Counting the bound states of the well e^(−r) + 30e^(−3r/2)

In the continuum in three dimensions, H = −∇² + V(r) (ħ = 1, mass ½), with V(r) = −10(e^(−r) + 30e^(−3r/2)). For E = 0, −30 and −70, limit the number N(ℓ) of levels below E with angular momentum ℓ, and the total Σ(2ℓ + 1)N(ℓ).

Limits and their constants are rounded outwards to the digits shown (lower ones down, upper ones up), before being turned into whole counts. The tables' limits and the percentages come from the printed numbers.

In t = ln r, N(ℓ) counts the levels of −d²/dt² − q below −λ², where λ = ℓ + ½ and q = r²(E − V). At E = 0, q = 10r²(e^(−r) + 30e^(−1.5r)), which peaks at r ≈ 1.4. As q ≤ 76.9 ≤ 9.5², only ℓ ≤ 8 can count (Hardy). Each nodal interval needs its own share of ∫q₊^p dt, where q₊ = max(q, 0) (Bargmann for p = 1, otherwise Glaser–Martin–Grosse–Thirring):
∫q₊ dt = 430/3 ≈ 143.33, times 1/2, gives N ≤ 71.67/λ
∫q₊² dt = 228773/30 ≈ 7625.8, times 3/16, gives N ≤ 1430/λ³
∫q₊⁴ dt ≈ 3.1540×10⁷, times 945/8192, gives N ≤ 3639000/λ⁷
∫√q₊ dt ≈ 24.118, times 2/π, gives N ≤ 15.36, as V is monotonic (Calogero–Cohn)
Solvable wells in t, with y ∝ r^b, give both limits. Morse's c + A(2y − y²) has ⌈(√A − √(λ² − c))/|b| − ½⌉ levels. Pöschl and Teller's c + Ay/(1 + y)² has ⌈(√(A + b²/4) − 2√(λ² − c))/b − ½⌉ levels. A negative count means none. Interval arithmetic proves:
(a) Aimed at ℓ = 6, y = √(r/1.4) allows q ≥ −165.79 + 240(2y − y²), so N ≥ ⌈30.483 − 2√(λ² + 165.79)⌉.
(b) Aimed at ℓ = 0, y = (r/1.1)² allows q ≥ −7.68 + 300y/(1 + y)², so N ≥ ⌈8.174 − √(λ² + 7.68)⌉.
(c) Aimed at ℓ = 6, y = (r/1.3)^(5/2) allows q ≤ 18.97 + 244y/(1 + y)², so N ≤ ⌈5.769 − 4√(λ² − 18.97)/5⌉ for λ² > 18.97.
(d) Aimed at ℓ = 0, y = (r/1.1)² allows q ≤ 0.01 + 372y/(1 + y)², so N ≤ ⌈9.157 − √(λ² − 0.01)⌉.
The table has the three integral limits that depend on λ, which are to be rounded down, and the lettered ones, which are to be rounded up. Then come the range that all the limits prove, Calogero and Cohn's included, and the true N from a validated node count.
ℓ | p=1 | p=2 | p=4 | (a) | (b) | (c) | (d) | proved | N
0 | 143.4 | 11500 | 466000000 | 4.71 | 5.35 | none | 8.67 | 6–9 | 7
1 | 47.8 | 424 | 213000 | 4.55 | 5.02 | none | 7.67 | 6–8 | 7
2 | 28.7 | 91.6 | 5970 | 4.25 | 4.44 | none | 6.66 | 5–7 | 6
3 | 20.5 | 33.4 | 566 | 3.79 | 3.70 | none | 5.66 | 4–6 | 5
4 | 15.93 | 15.7 | 97.4 | 3.20 | 2.88 | 4.87 | 4.66 | 4–5 | 4
5 | 13.1 | 8.60 | 23.91 | 2.48 | 2.01 | 3.09 | 3.66 | 3–4 | 3
6 | 11.1 | 5.21 | 7.43 | 1.63 | 1.10 | 1.91 | 2.66 | 2 | 2
7 | 9.56 | 3.39 | 2.73 | 0.68 | 0.17 | 0.89 | 1.66 | 1 | 1
8 | 8.44 | 2.33 | 1.14 | −0.38 | −0.77 | −0.07 | 0.66 | 0 | 0
The total, 203, is bracketed by 6 + 18 + 25 + 28 + 36 + 33 + 26 + 15 = 187 and 9 + 24 + 35 + 42 + 45 + 44 + 26 + 15 = 240. For ℓ ≤ 8, Bargmann alone allows 1256, and all the integrals 575. Numerically, as λ rises from ½, N drops at λ ≈ 1.704, 2.921, 4.070, 5.170, 6.234, 7.269 and 8.281. These have Σλ ≈ 35.649 and Σλ³ ≈ 1429.7, which are 50% and 99.98% of their Lieb–Thirring limits, 71.67 and 1430.

At E = −30, q = 10r²(−3 + e^(−r) + 30e^(−1.5r)), which peaks at r ≈ 0.88 and vanishes at 1.58. As q ≤ 42.05 ≤ 6.5², only ℓ ≤ 5 can count. The integrals are about 58.569, 1712.4, 2128500 and 13.341, so N ≤ 29.29/λ, 321.1/λ³, 245600/λ⁷ and 8.50.
(a) Aimed at ℓ = 4, y = r/0.88 allows q ≥ −26.5 + 68(2y − y²), so N ≥ ⌈7.746 − √(λ² + 26.5)⌉.
(b) Aimed at ℓ = 0, y = (r/0.92)^(3/2) allows q ≥ −0.52 + 41(2y − y²), so N ≥ ⌈3.768 − 2√(λ² + 0.52)/3⌉.
(c) Aimed at ℓ = 4, y = (r/0.81)³ allows q ≤ 9.3 + 140y/(1 + y)², so N ≤ ⌈3.476 − 2√(λ² − 9.3)/3⌉ for λ² > 9.3.
(d) Aimed at ℓ = 0, y = (r/0.81)² allows q ≤ 0.01 + 172y/(1 + y)², so N ≤ ⌈6.077 − √(λ² − 0.01)⌉.
ℓ | p=1 | p=2 | p=4 | (a) | (b) | (c) | (d) | proved | N
0 | 58.6 | 2570 | 31500000 | 2.57 | 3.18 | none | 5.59 | 4–6 | 4
1 | 19.6 | 95.2 | 14400 | 2.38 | 2.65 | none | 4.59 | 3–5 | 3
2 | 11.8 | 20.6 | 403 | 2.02 | 2.03 | none | 3.58 | 3–4 | 3
3 | 8.37 | 7.49 | 38.2 | 1.52 | 1.38 | 2.34 | 2.58 | 2–3 | 2
4 | 6.51 | 3.53 | 6.58 | 0.90 | 0.72 | 1.27 | 1.58 | 1–2 | 1
5 | 5.33 | 1.93 | 1.62 | 0.21 | 0.06 | 0.43 | 0.58 | 1 | 1
The total, 62, is bracketed by 4 + 9 + 15 + 14 + 9 + 11 = 62 and 6 + 15 + 20 + 21 + 18 + 11 = 91.

At E = −70, q = 10r²(−7 + e^(−r) + 30e^(−1.5r)), which peaks at r ≈ 0.60 and vanishes at 1.01. As q ≤ 20.69 ≤ 5.5², only ℓ ≤ 4 can count. The integrals are about 26.601, 378.53, 113150 and 8.7707, so N ≤ 13.31/λ, 70.98/λ³, 13060/λ⁷ and 5.59.
(a) Aimed at ℓ = 3, y = (r/0.6)^(5/4) allows q ≥ −6.52 + 27(2y − y²), so N ≥ ⌈3.656 − 4√(λ² + 6.52)/5⌉.
(b) Aimed at ℓ = 0, y = (r/0.6)^(3/2) allows q ≥ −0.92 + 21(2y − y²), so N ≥ ⌈2.555 − 2√(λ² + 0.92)/3⌉.
(c) Aimed at ℓ = 3, y = (r/0.57)³ allows q ≤ 4.14 + 68y/(1 + y)², so N ≤ ⌈2.294 − 2√(λ² − 4.14)/3⌉ for λ² > 4.14.
(d) Aimed at ℓ = 0, y = (r/0.47)^(5/2) allows q ≤ 0.2 + 100y/(1 + y)², so N ≤ ⌈3.532 − 4√(λ² − 0.2)/5⌉.
ℓ | p=1 | p=2 | p=4 | (a) | (b) | (c) | (d) | proved | N
0 | 26.7 | 568 | 1680000 | 1.57 | 1.83 | none | 3.36 | 2–4 | 3
1 | 8.88 | 21.1 | 765 | 1.28 | 1.36 | none | 2.39 | 2–3 | 2
2 | 5.33 | 4.55 | 21.4 | 0.79 | 0.76 | 1.33 | 1.57 | 1–2 | 1
3 | 3.81 | 1.66 | 2.03 | 0.19 | 0.13 | 0.40 | 0.76 | 1 | 1
4 | 2.96 | 0.78 | 0.35 | −0.49 | −0.52 | −0.38 | −0.05 | 0 | 0
The total, 21, is bracketed by 2 + 6 + 5 + 7 = 20 and 4 + 9 + 10 + 7 = 30.